Which solvable potential comes closest to an algebraic well in two dimensions?

In the continuum in two dimensions, H = −∇² + V(r) (ħ = 1, mass ½), with V(r) = −400/(1 + r)⁴. With n radial nodes, bound the levels (n = 0, m = 0), (n = 0, |m| = 1), (n = 1, m = 0) and (n = 2, m = 0) by pointwise comparison with solvable potentials. Errors, in brackets, are relative to the binding energy.

Bounds are rounded outwards (lower ones down, upper ones up). Errors and the gap come from the printed numbers.

Let U be V plus the centrifugal term. If U − W ≥ c everywhere, min–max puts each level above c plus W's level, and U − W ≤ c puts it below. Each c is proved in interval arithmetic, for rounded parameters. Only some of the forms tried are listed. On each side the last is the best, leaving aside any that barely improves on a simpler one. Errors are measured from the middle of the node count's interval.

For n = 0, m = 0, U = −400/(1 + r)⁴ − 0.25/r², and a validated node count gives −209.3 < E < −209.2.
- The Coulomb form, W = s(s − 1)/r² − b/r, has the level −b²/(2n + 2s)². With s = 0.5 and b = 6.52: W = −0.25/r² − 6.52/r and U − W ≥ −212.7, tightest at r ≈ 0.077. Adding −(6.52/1)² ≈ −42.5 gives E ≥ −256 (22%).
- The Pöschl–Teller form, W = α²s(s − 1)/sinh²(αr) − α²b(b + 1) sech²(αr), has the level −α²(b − s − 2n)² if b > s + 2n. With α = 9.2, s = 0.5 and b = 1.2: W = −21.16/sinh²(9.2r) − 223.4496 sech²(9.2r) and U − W ≥ −183.7, tightest at r ≈ 0 and 0.15. Adding −(9.2·0.7)² ≈ −41.5 gives E ≥ −226 (8.0%).
- From below, the search found no gain from moving s away from 0.5 in the Coulomb form.
- The oscillator form, W = s(s − 1)/r² + b²r², has the level b(4n + 2s + 1). With s = 0.5 and b = 56.7: W = −0.25/r² + 3214.89r² and U − W ≤ −299.6, tightest at r ≈ 0.13. Adding 56.7·2 ≈ 113.4 gives E ≤ −186 (11%).
- Pöschl–Teller, with α = 4, s = 0.5 and b = 4: W = −4/sinh²(4r) − 320 sech²(4r) and U − W ≤ 0.8, tightest at r ≈ 0.12 and ∞. Adding −(4·3.5)² ≈ −196.0 gives E ≤ −195 (6.8%).
- From above, the search found no gain from moving s away from 0.5 in the oscillator form.
The gap is 15%. This is how far the two best curves lie from U:
r | 0.018 | 0.053 | 0.11 | 0.2 | 0.31
probability inside r | 2% | 15% | 48% | 85% | 98%
Pöschl–Teller, below | 21.7 | 29.4 | 6.5 | 8.2 | 48.5
Pöschl–Teller, above | 56.2 | 21.4 | 0.3 | 16.0 | 46.4

For n = 0, |m| = 1, U = −400/(1 + r)⁴ + 0.75/r², and a validated node count gives −118.16 < E < −118.15.
- Coulomb, with s = 1.5 and b = 23.8: W = 0.75/r² − 23.8/r and U − W ≥ −74.3, tightest at r ≈ 0.19. Adding −(23.8/3)² ≈ −62.9 gives E ≥ −138 (17%).
- Pöschl–Teller, with α = 4, s = 1.37 and b = 3.09: W = 8.1104/sinh²(4r) − 202.2096 sech²(4r) and U − W ≥ −73.61, tightest at r ≈ 0.10 and 0.30. Adding −(4·1.72)² ≈ −47.33 gives E ≥ −121.0 (2.4%).
- Kratzer, with s = 2.64 and b = 63.4: W = 4.3296/r² − 63.4/r and U − W ≤ 35.63, tightest at r ≈ 0.17 and 0.79. Adding −(63.4/5.28)² ≈ −144.18 gives E ≤ −108.5 (8.2%).
- Pöschl–Teller, with α = 2.9, s = 1.5 and b = 5.11: W = 6.3075/sinh²(2.9r) − 262.577861 sech²(2.9r) and U − W ≤ 0.58, tightest at r ≈ 0.22 and ∞. Adding −(2.9·3.61)² ≈ −109.60 gives E ≤ −109.0 (7.7%).
- The trigonometric Rosen–Morse form, W = s(s − 1)α²/sin²(αr) − bα cot(αr), has the level −b²/(2n + 2s)² + α²(n + s)² inside a wall at π/α. With α = 3.3, s = 2 and b = 32.4: W = 21.78/sin²(3.3r) − 106.92 cot(3.3r) and U − W ≤ −92.67, tightest at r ≈ 0.11 and 0.31. Adding 6.6² − (32.4/4)² ≈ −22.05 gives E ≤ −114.7 (2.9%).

For n = 1, m = 0, U = −400/(1 + r)⁴ − 0.25/r², and a validated node count gives −80.25 < E < −80.24.
- Pöschl–Teller, with α = 4.7, s = 0.5 and b = 3.37: W = −5.5225/sinh²(4.7r) − 325.317221 sech²(4.7r) and U − W ≥ −76.85, tightest at r ≈ 0 and 0.37. Adding −(4.7·0.87)² ≈ −16.72 gives E ≥ −93.6 (17%).
- Kratzer, with s = 2.27 and b = 60: W = 2.8829/r² − 60/r and U − W ≤ 32.12, tightest at r ≈ 0.15 and 0.88. Adding −(60/6.54)² ≈ −84.17 gives E ≤ −52.0 (35%).
- Trigonometric Rosen–Morse, with α = 3, s = 1.31 and b = 25.6: W = 3.6549/sin²(3r) − 76.8 cot(3r) and U − W ≤ −78.06, tightest at r ≈ 0.061 and 0.48. Adding 6.93² − (25.6/4.62)² ≈ 17.32 gives E ≤ −60.7 (24%).
- Pöschl–Teller, with α = 2.4, s = 0.5 and b = 5.8: W = −1.44/sinh²(2.4r) − 227.1744 sech²(2.4r) and U − W ≤ 0.31, tightest at r ≈ 0.31 and ∞. Adding −(2.4·3.3)² ≈ −62.73 gives E ≤ −62.4 (22%).

For n = 2, m = 0, U = −400/(1 + r)⁴ − 0.25/r², and a validated node count gives −29.16 < E < −29.15.
- Pöschl–Teller, with α = 3.3, s = 0.5 and b = 5.32: W = −2.7225/sinh²(3.3r) − 366.147936 sech²(3.3r) and U − W ≥ −34.92, tightest at r ≈ 0 and 0.63. Adding −(3.3·0.82)² ≈ −7.32 gives E ≥ −42.3 (45%).
- Pöschl–Teller, with α = 1.8, s = 0.5 and b = 6.6: W = −0.81/sinh²(1.8r) − 162.5184 sech²(1.8r) and U − W ≤ 0, tightest at r ≈ 0.52 and ∞. Adding −(1.8·2.1)² ≈ −14.29 gives E ≤ −14.2 (51%).
- Kratzer, with s = 2.1 and b = 55.1: W = 2.31/r² − 55.1/r and U − W ≤ 27.55, tightest at r ≈ 0.12 and 1.0. Adding −(55.1/8.2)² ≈ −45.15 gives E ≤ −17.6 (40%).

By these comparisons, the step from (n = 0, |m| = 1) up to (n = 1, m = 0) is between 21 and 59, which proves their order.